Error bounds on the occupation of 2a₂″ in InH₃

InH₃ is trigonal planar, in the yz plane with one bond along z. It has In–H = 1.74 Å. Ĥ is the Coulomb Hamiltonian of 6 electrons (18 more are frozen) in 11 orbitals: 3a₁′² 3e′⁴ of Hartree–Fock (RHF) in def2-TZVP (whose core potential replaces a further 28 electrons, not counted in the labels), and the span of their 8 most occupied MP2 natural virtuals. Its rounded integrals define a finite-basis problem, not the continuum one. Energies are in mEh, with totals counted from E(RHF) = −190.914 Eh. The Fock levels are 3a₁′ −559, 3e′ −405, 2a₂″ 237, 4a₁′ 326, 4e′ 452, 5e′ 607 and 2e″ 654. Percentages are uncertified weights of vectors in excitations i → a of the RHF determinant (only the largest are listed).

ψ is the lowest of 2361 ¹A₁ states (in C₂v), and A is the occupation of 2a₂″, the number of electrons in that orbital. Operators are projected on these states. Enclose ⟨A⟩ in ψ from the means E, a and standard deviations σ, Δ of Ĥ, A in trial states φ: configuration interaction truncated by excitation rank. A sharp floor under the second level may be used. Bounds are rounded outwards. Widths are taken from the printed bounds; other table entries, intermediate steps and diagnostics use unrounded values.

As an exception, ratios quoted in the text come from the printed numbers. Bounds on sin θ are rounded up, and the worst-case cos θ down.

The one-electron matrix of A has the rounded eigenvalues 0 (×10), 1. Filling the unrounded ones from either end with 3 pairs gives A₋ = 0 ≤ A ≤ A₊ = 2. The determinant is an eigenstate of A, with Δ = 0, and its σ² = 282² is 14% 3a₁′ 3e′ → 4a₁′ 4e′, 13% 3e′² → 4e′² and 10% 3a₁′ 3e′ → 2a₂″ 2e″. The second ¹A₁ level (75% 3e′ → 4a₁′), rounded down, is β = 427. A verified Cholesky factorization of Ĥ − β plus a rank-one term proves that only ψ lies below it (this step needs the whole matrix, and is not timed below).

Write ψ = φ cos θ + χ sin θ, with χ ⊥ φ. Any admixture of levels above β adds to the spread of φ's energy, so (Temple, Eckart) tan θ ≤ σ/(β − E), which for CISD is 71.64/(427 + 61.1): at worst, sin θ = 0.1453 and cos θ = 0.9893. If B ⪰ 0 has mean b in φ, Cauchy–Schwarz gives ⟨B⟩ ≥ ⟨ψ|B|φ⟩²/b ≥ (b cos θ − Δ sin θ)²/b for a positive bracket (Weinhold). Here a = 0.010 and Δ = 0.1223. For B = A the bracket is 0.010×0.9893 − 0.1223×0.1453 = −0.008, which adds nothing to A₋. For B = 2 − A the bracket is 1.990×0.9893 − 0.1223×0.1453 = 1.951, so ⟨A⟩ ≤ 2 − 1.951²/1.990 ≈ 0.088.

The same steps for each trial state, with the milliseconds taken to find it, give:
φ | dimension | ms | E | σ | a | Δ | sin θ ≤ | lower | upper
RHF | 1 | <0.1 | 0.0 | 282 | 0.000 | 0 | 0.551 | A₋ | 0.61
CISD | 98 | 0.5 | −61.1 | 71.6 | 0.010 | 0.122 | 0.146 | A₋ | 0.088
CISDT | 452 | 8 | −61.6 | 65.6 | 0.010 | 0.124 | 0.134 | A₋ | 0.079
CISDTQ | 1275 | 170 | −63.4 | 8.62 | 0.0114 | 0.130 | 0.0176 | 0.0072 | 0.0166
CISDTQ5 | 2043 | 710 | −63.4 | 6.80 | 0.0114 | 0.130 | 0.0139 | 0.0080 | 0.0154

The width at CISDTQ5 is 65% of 0.0114, the distance from RHF's 0 to the uncertified true 0.0114.

Diagonalization (uncertified) gives E₀ = −63.38 and ⟨A⟩ = 0.01138, and locates the slack. For some of the trial states, the table compares the bound on sin θ that an exact E₀ would allow with the true value, and then shows what the error χ is made of and how much it changes ⟨A⟩:
φ | E − E₀ | Eckart's √((E − E₀)/(β − E₀)) | true sin θ | χ | cosine of χ and (A − a)φ | linear term, sin 2θ ⟨χ, Aφ⟩ | ⟨A⟩ − a
CISD | 2.3 | 0.069 | 0.034 | 67% quadruples | 0.099 | 0.00081 | 0.0013
CISDT | 1.8 | 0.061 | 0.029 | 94% quadruples | 0.097 | 0.00069 | 0.0011
CISDTQ | 0.022 | 0.0067 | 0.0026 | 53% 6-fold excitations | 0.031 | 2.1×10⁻⁵ | 2.6×10⁻⁵
CISDTQ5 | 0.013 | 0.0051 | 0.0019 | 99% 6-fold excitations | 0.024 | 1.2×10⁻⁵ | 1.5×10⁻⁵

At CISDT, the bound on sin θ is 4.6 times the truth: it allows for an error only 490 above E₀, while the root-mean-square excitation is 2290. For CISDT, (A − a)φ is 98% doubles and χ mainly quadruples, and taking the two as parallel overstates the linear term 10-fold.

With CISDTQ5's sin θ ≤ 0.0139, other observables are bounded too:
observable | range | RHF | a | Δ | lower | upper
quadrupole moment Θ_xx, ½Σq(3x² − r²) over all charges q, about the centre of nuclear charge (in ea₀²) | [−16.7, 27.3] | 6.11 | 5.91 | 6.27 | 5.72 | 6.09
electron repulsion, Σ1/r_ij over pairs of the 6 active electrons (in Eh) | [3.15, 6.66] | 4.063 | 3.946 | 0.462 | 3.933 | 3.960

Varying In–H, with new orbitals, CISDTQ5 gives:
In–H | β − E | σ | sin θ ≤ | range | a | Δ | lower | upper
1.50 Å | 626 | 5.27 | 0.00843 | [0, 2] | 0.0126 | 0.137 | 0.0103 | 0.0151
1.74 Å | 490 | 6.80 | 0.0139 | [0, 2] | 0.0114 | 0.130 | 0.0080 | 0.0154
2.00 Å | 350 | 9.34 | 0.0267 | [0, 2] | 0.010 | 0.127 | 0.004 | 0.019
2.30 Å | 216 | 13.5 | 0.0626 | [0, 2] | 0.012 | 0.141 | A₋ | 0.038